A strict-correlation bound on the ground state of six electrons hopping on 7 sites of a triangular lattice

A finite lattice model has six spin-½ electrons, at most two per site. Along two unit vectors at 60°, the sites are A (1,0), B (2,0), C (1,1), D (0,2), E (1,2), F (2,2), G (0,3):

  A B
   C
  D E F
   G

The softened Coulomb pair energy 120/(r + 1) is rounded to w = 60, 44, 40, 33 at squared distances r² = 1, 3, 4, 7. A pair on one site has w = 120. An attraction −w to each of A and B (−120 on the site itself) gives the rounded site energies v = A −180, B −180, C −120, D −84, E −84, F −73, G −66. With n_i counting the particles on site i, the Hamiltonian is Ĥ = T + Σ v_i n_i + W, where W is the total repulsion and T hops with amplitude −t = −20 along the bonds AB, AC, BC, CD, CE, DE, DG, EF, EG. E₀ is its lowest eigenvalue.

Bounds are rounded outwards (lower ones down, upper ones up). Gaps come from the printed numbers.

The pair energies are
    A   B   C   D   E   F   G
A 120  60  60  44  40  33  33
B     120  60  40  44  40  33
C         120  60  60  44  44
D             120  60  40  60
E                 120  60  60
F                     120  44
G                         120

Upper bounds. Without hopping, the best configuration (list of occupied sites) is AABBFG, with repulsion 802 and site energy −859, so E₀ ≤ −57. A trial vector from diagonalizing 1225 states of least |S_z| gives E₀ ≤ −158.03, with ⟨n⟩ = A 1.47, B 1.36, C 0.37, D 0.66, E 0.49, F 0.95, G 0.69 (rounding makes them total 5.99). Gaps are relative to the 101.03 that hopping gains.

Lower bounds. For any potential u, Ĥ = (T + Σ (v_i + u_i) n_i) + (W − Σ u_i n_i). The first part describes free fermions, and is at least the sum of its lowest filled levels, which are rounded down here. The second is classical, and is at least its minimum over the 357 configurations.
1. Take u = 0. The filled levels sum to −2·209.80 − 2·160.00 − 2·140.94 = −1021.48. The classical minimum is 691, at ABDEFG. So E₀ ≥ −330.48 (gap 171%).
2. Take u = −v, which leaves bare hopping. The filled levels sum to −2·58.49 − 2·31.53 − 2·6.30 = −192.64. The classical minimum is 802 − 859 = −57, at AABBFG. So E₀ ≥ −249.64 (gap 91%).
3. Take the mean field of the trial occupations, Σ_{j≠i} w_ij ⟨n_j⟩ + 60⟨n_i⟩, rounded and shifted: u = (33, 39, 71, 28, 46, 0, 0). The filled levels sum to −2·171.23 − 2·123.84 − 2·105.19 = −800.52. The classical minimum is 695 − 171 = 524, at ABCDFG. So E₀ ≥ −276.52 (gap 117%).
4. Maximize over u, which is Kohn–Sham theory with the strictly correlated functional, and round: u = (87, 94, 69, 25, 45, 8, 0). The filled levels sum to −2·124.83 − 2·102.09 − 2·69.52 = −592.88. The classical minimum is 757 − 345 = 412, at AABCFG (tied with AABDEF, AABEFG, ABBCFG, ABBDEF, ABBDFG, ABCDFG and ABCEFG). So E₀ ≥ −180.88 (gap 23%).

Before u is rounded, mixtures of the free ground states and of the classical minima share one density, A 1.45, B 1.24, C 0.42, D 0.70, E 0.53, F 1.00, G 0.67 (uncertified; rounding makes them total 6.01). The gap of 22.85 has two sources: the trial vector lies 7.24 above step 4's sum of levels and 15.61 above its classical minimum. Eight of the vector's likeliest configurations are
configuration | repulsion W | Σu | W − Σu above its minimum | probability
AABDFG | 717 | 301 | 4 | 0.121
ABBDFG | 720 | 308 | 0 | 0.100
AABEFG | 733 | 321 | 0 | 0.078
AABDEF | 758 | 346 | 0 | 0.077
ABBDEF | 765 | 353 | 0 | 0.059
ABBEFG | 744 | 328 | 4 | 0.056
AABCFG | 757 | 345 | 0 | 0.050
ABCDFG | 695 | 283 | 0 | 0.047

Changing the hopping, with u optimized anew and each gap relative to that hopping's gain:
t | E₀ ≥, with u = 0 | E₀ ≥, best u | E₀ ≤ | gap
1 | −269.2 | −57.514 | −57.353 | 46%
3 | −270.1 | −62.01 | −59.99 | 68%
10 | −283.9 | −106.22 | −88.68 | 55%
20 | −330.5 | −180.88 | −158.03 | 23%
30 | −390.8 | −262.94 | −233.65 | 17%
100 | −918.1 | −879.94 | −816.51 | 8.4%